A ground-state mean from energy bounds: the transverse-field Ising model on an infinite stub chain

Each site has a spin ½ with Pauli matrices X, Y, Z, and a string is a product of these. H is the sum of h over all shifts of the site numbers by multiples of 3. Its ground-state energy is e₀ for each copy of h. Enclose ⟨O⟩ in any ground state that those shifts leave unchanged, for
  (a) h = −Z₁Z₂ − Z₁Z₃ − Z₃Z₄ − X₁ − 2X₂ − 3X₃
    O = X₂
  (b) h = −4Z₁Z₂ − Z₁Z₃ − 4Z₃Z₄ − X₁ − X₂ − 3X₃
    O = X₁ + X₂ + X₃
  (c) h = −3Z₁Z₂ − 3Z₁Z₃ − 3Z₃Z₄ − X₁ − X₂ − X₃
    O = X₁ + X₂ + X₃

Bounds are rounded outwards (lower ones down, upper ones up). Percentages come from the rounded numbers as printed.

(a) For an upper bound, start from the state with X₁ = X₂ = X₃ = 1, repeated every three sites. With c = cos θ and s = sin θ, U = exp(iθG/2) has U†PU = cP + i·sPG if P anticommutes with G. Apply U, with all its repeats, in turn for
  G = Y₁Z₂, c₁ = 24/25, s₁ = 7/25
  G = Y₃Z₄, c₂ = 24/25, s₂ = 7/25
  G = Z₁Y₃, c₃ = 40/41, s₃ = 9/41
Only products of the fixed strings have nonzero means in the starting state, so ⟨Z₁Z₂⟩ = s₁ = 7/25, ⟨Z₁Z₃⟩ = c₂s₃ = 216/1025, ⟨Z₃Z₄⟩ = s₂c₃ = 56/205, ⟨X₁⟩ = c₁c₂c₃ = 4608/5125, ⟨X₂⟩ = c₁ = 24/25, ⟨X₃⟩ = c₂c₃ = 192/205. This gives ⟨h⟩ = −7/25 − 216/1025 − 56/205 − 4608/5125 − 2·(24/25) − 3·(192/205) ≤ −6.3927.

From here on, consider only states that H's shifts leave unchanged, so that a string and its shifts have the same mean. If K = h + λO has ⟨K⟩ ≥ L in every such state, then in a ground state λ⟨O⟩ is at least L minus the trial energy.

For λ = 2, K = −Z₁Z₂ − Z₁Z₃ − Z₃Z₄ − X₁ − 3X₃. On any set of mutually anticommuting strings P, Σ⟨P⟩² ≤ 1, because the operator Σ⟨P⟩P has the mean Σ⟨P⟩² and squares to that same number. These inequalities can be added with weights. The weighted sets
  3 × {Z₁Z₂, X₁}
  4 × {Z₁Z₃, X₃}
  4 × {Z₃Z₄, X₃}
add up to 3⟨Z₁Z₂⟩² + 4⟨Z₁Z₃⟩² + 4⟨Z₃Z₄⟩² + 3⟨X₁⟩² + 8⟨X₃⟩² ≤ 11. By Cauchy–Schwarz, with each squared coupling divided by its coefficient in that sum,
  ⟨K⟩² ≤ 11·(1/3 + 1/4 + 1/4 + 1/3 + 9/8) = 605/24,
so ⟨O⟩ ≥ (−√(605/24) + 6.3927)/2 ≥ 0.685.

From above we keep the trivial ⟨O⟩ ≤ 1.

Hence 0.685 ≤ ⟨O⟩ ≤ 1.000, which is 16% of [−1, 1]. Numerically (uncertified, on a ring of 12 sites) ⟨O⟩ ≈ 0.944.

(b) For an upper bound, take these blocks side by side (unnormalized, with Z = 1 on ↑), repeated every three sites:
  7|↑⟩ + |↓⟩ on site 2, with ⟨X₂⟩ = 7/25, ⟨Z₂⟩ = 24/25
  4|↑↑⟩ + |↓↑⟩ on sites 3 and 4, with ⟨X₃⟩ = 8/17, ⟨Z₃⟩ = ⟨Z₃Z₄⟩ = 15/17, ⟨X₄⟩ = 0, ⟨Z₄⟩ = 1
A term's mean is the product of its parts' means in the blocks. This gives ⟨h⟩ = −4·(24/25) − 15/17 − 4·(15/17) − 7/25 − 3·(8/17) = −4226/425 ≤ −9.9435.

For λ = 1, K = −4Z₁Z₂ − Z₁Z₃ − 4Z₃Z₄ − 2X₃. The weighted sets
  4 × {Z₁Z₂}
  1 × {Z₁Z₃, X₃}
  4 × {Z₃Z₄, X₃}
add up to 4⟨Z₁Z₂⟩² + ⟨Z₁Z₃⟩² + 4⟨Z₃Z₄⟩² + 5⟨X₃⟩² ≤ 9. By Cauchy–Schwarz,
  ⟨K⟩² ≤ 9·(16/4 + 1 + 16/4 + 4/5) = 441/5,
so ⟨O⟩ ≥ (−√(441/5) + 9.9435) ≥ 0.552.

For λ = −1, K = −4Z₁Z₂ − Z₁Z₃ − 4Z₃Z₄ − 2X₁ − 2X₂ − 4X₃. The weighted sets
  3 × {Z₁Z₂, X₁}
  4 × {Z₁Z₂, X₂}
  1 × {Z₁Z₃, X₁}
  1 × {Z₁Z₃, X₃}
  7 × {Z₃Z₄, X₃}
add up to 7⟨Z₁Z₂⟩² + 2⟨Z₁Z₃⟩² + 7⟨Z₃Z₄⟩² + 4⟨X₁⟩² + 4⟨X₂⟩² + 8⟨X₃⟩² ≤ 16. By Cauchy–Schwarz,
  ⟨K⟩² ≤ 16·(16/7 + 1/2 + 16/7 + 4/4 + 4/4 + 16/8) = 1016/7,
so ⟨O⟩ ≤ (√(1016/7) − 9.9435) ≤ 2.105.

Hence 0.552 ≤ ⟨O⟩ ≤ 2.105, which is 26% of [−3, 3]. Numerically ⟨O⟩ ≈ 0.915.

(c) For an upper bound, start from the uniform mixture with Z₁Z₂ = Z₁Z₃ = Z₃Z₄ = 1, repeated every three sites. Apply U, with all its repeats, in turn for
  G = Z₁Y₂, c₁ = 24/25, s₁ = −7/25
  G = Y₃Z₄, c₂ = 40/41, s₂ = −9/41
Then ⟨Z₁Z₂⟩ = c₁ = 24/25, ⟨Z₁Z₃⟩ = ⟨Z₃Z₄⟩ = c₂ = 40/41, ⟨X₁⟩ = 0, ⟨X₂⟩ = −s₁ = 7/25, ⟨X₃⟩ = −s₂ = 9/41. This gives ⟨h⟩ = −3·(24/25) − 3·(40/41) − 3·(40/41) − 7/25 − 9/41 = −9464/1025 ≤ −9.2331.

For λ = 1, K = −3Z₁Z₂ − 3Z₁Z₃ − 3Z₃Z₄. The weighted sets
  1 × {Z₁Z₂}
  1 × {Z₁Z₃}
  1 × {Z₃Z₄}
add up to ⟨Z₁Z₂⟩² + ⟨Z₁Z₃⟩² + ⟨Z₃Z₄⟩² ≤ 3. By Cauchy–Schwarz,
  ⟨K⟩² ≤ 3·(9 + 9 + 9) = 81,
so ⟨O⟩ ≥ (−√81 + 9.2331) ≥ 0.233.

For λ = −1, K = −3Z₁Z₂ − 3Z₁Z₃ − 3Z₃Z₄ − 2X₁ − 2X₂ − 2X₃. The weighted sets
  1 × {Z₁Z₂, X₂}
  1 × {Z₁Z₃, X₁}
  1 × {Z₃Z₄, X₃}
add up to ⟨Z₁Z₂⟩² + ⟨Z₁Z₃⟩² + ⟨Z₃Z₄⟩² + ⟨X₁⟩² + ⟨X₂⟩² + ⟨X₃⟩² ≤ 3. By Cauchy–Schwarz,
  ⟨K⟩² ≤ 3·(9 + 9 + 9 + 4 + 4 + 4) = 117,
so ⟨O⟩ ≤ (√117 − 9.2331) ≤ 1.584.

Hence 0.233 ≤ ⟨O⟩ ≤ 1.584, which is 23% of [−3, 3]. Numerically ⟨O⟩ ≈ 0.602.